Is Seidl's plan optimal for three electrons with a softened Coulomb repulsion?

On a continuous line, the unit cells from x = 0 to 6 have constant densities ρ = A 0.25, B 0.5, C 0.75, D 0.75, E 0.5, F 0.25. Pairs at distance d repel with w = 1/√(d² + 12.25). V is the least mean repulsion of any plan, a joint distribution of the 3 positions with density ρ.

Bounds on V are rounded outwards (lower ones down, upper ones up), and percentages come from the printed numbers. Numbers after “at least” are rounded down, and those after “within” up, as is the constant κ.

With ∫xρ = 9 and ∫x²ρ = 33.00, the mean d² of a pair is at most (33.00 − 81/3) = 6.00, which would need a fixed centre of mass. As w is falling and convex in d², V ≥ 0.702.

The running totals of ρ are 0.25, 0.75, 1.5, 2.25, 2.75, 3. Seidl's plan puts particles where they reach t, t + 1 and t + 2, for t uniform in (0, 1), moving linearly through
t | positions | repulsion, at the unrounded positions
0 | 0, 2.33, 3.67 | 0.702
0.25 | 1, 2.67, 4 | 0.742
0.5 | 1.5, 3, 4.5 | 0.742
0.75 | 2, 3.33, 5 | 0.742
1 | 2.33, 3.67, 6 | 0.702
Integrating over t gives V ≤ 0.7320121. The plan would be optimal if w were convex in d, but w is concave below d ≈ 2.47. The tangent at d = 4.46 stays under w down to 0, and using it on that stretch makes w convex and gives V ≥ 0.7016321. The two differ because neighbours come within 1.34.

A plan on cell centres becomes a continuous one, with the same distances, when all particles slide together across their cells. This one gives V ≤ 0.7297:
probability | cells | d | repulsion, rounded
0.25 | ADD | 3, 3, 0 | 0.21693 + 0.21693 + 0.28571 = 0.71957
0.25 | BCE | 1, 3, 2 | 0.27472 + 0.21693 + 0.24807 = 0.73972
0.25 | BDE | 2, 3, 1 | 0.24807 + 0.21693 + 0.27472 = 0.73972
0.25 | CCF | 0, 3, 3 | 0.28571 + 0.21693 + 0.21693 = 0.71957

For a lower bound, take any plan and round each coordinate up or down at random, independently and without bias, to a mesh of spacing h. That adds a variance of h²/6 on average, so if w″ ≤ κ the repulsion rises by at most κh²/6 for each pair, or κh²/2 in all. Here w″ peaks at d² = 18.375, and κ = 0.00473 suffices. Whatever the plan, each cell's weight goes equally to its ends, giving node occupations m. So for any potential u on the nodes, the rounded plan costs at least the mesh bound, Σmu + min(repulsion − Σu), minimized over all their configurations. For h = 1, with an optimal u rounded:
x = 0, 1, 2, 3, 4, 5, 6: m = 0.125, 0.375, 0.625, 0.75, 0.625, 0.375, 0.125; u = 0, 0.0599, 0.1154, 0.1355, 0.1154, 0.0599, 0
Rounded down, Σmu is 0.2908 and the minimum is 0.42887, with particles at 1, 4 and 4.

Finer meshes, with upper bounds from sliding plans across cells of side h (the best of which stands for V in gap/V), give
h | nodes | mesh bound | κh²/2, rounded up | V ≥ | V ≤ | gap/V | time
1 | 7 | 0.7196 | 0.0024 | 0.7172 | 0.7297 | 1.7% | 0.01 s
1/2 | 13 | 0.7227 | 0.0006 | 0.7221 | 0.7253 | 0.44% | 0.01 s
1/4 | 25 | 0.72369 | 0.00015 | 0.72354 | 0.72432 | 0.11% | 0.02 s
1/8 | 49 | 0.723911 | 0.000037 | 0.723874 | 0.724069 | 0.027% | 0.04 s
1/16 | 97 | 0.723976 | 0.000010 | 0.723966 | 0.724017 | 0.0070% | 0.2 s
1/32 | 193 | 0.7239923 | 0.0000024 | 0.7239899 | 0.7240023 | 0.0017% | 1 s

In the finest mesh plan, particles can coincide, and the centre of mass has variance 0.089, against 0.31 in Seidl's. A particle's mean distance to its nearest neighbour, by its cell, is (uncertified)
cell | A | B | C | D | E | F
Seidl's plan | 2.00 | 1.50 | 1.36 | 1.36 | 1.50 | 2.00
mesh plan | 3.00 | 1.50 | 0.58 | 0.58 | 1.50 | 3.00

The best of these bounds are 0.7239899 ≤ V ≤ 0.7240023, so Seidl's plan is too high by at least 1.1%. Changing the range in w = 1/√(d² + s), and taking the better of the mesh h = 1/16 and the bounds from Seidl's plan:
s | V ≥ | V ≤ | Seidl's plan | which is
1 | 1.3824 | 1.3825 | 1.3825 | optimal, as the tangent at d = 1.28 leaves w unchanged at all its distances
4 | 1.04861 | 1.04877 | 1.05251 | too high by at least 0.35%
30.25 | 0.50285 | 0.50288 | 0.50670 | too high by at least 0.75%
110.25 | 0.278553 | 0.278558 | 0.279457 | too high by at least 0.32%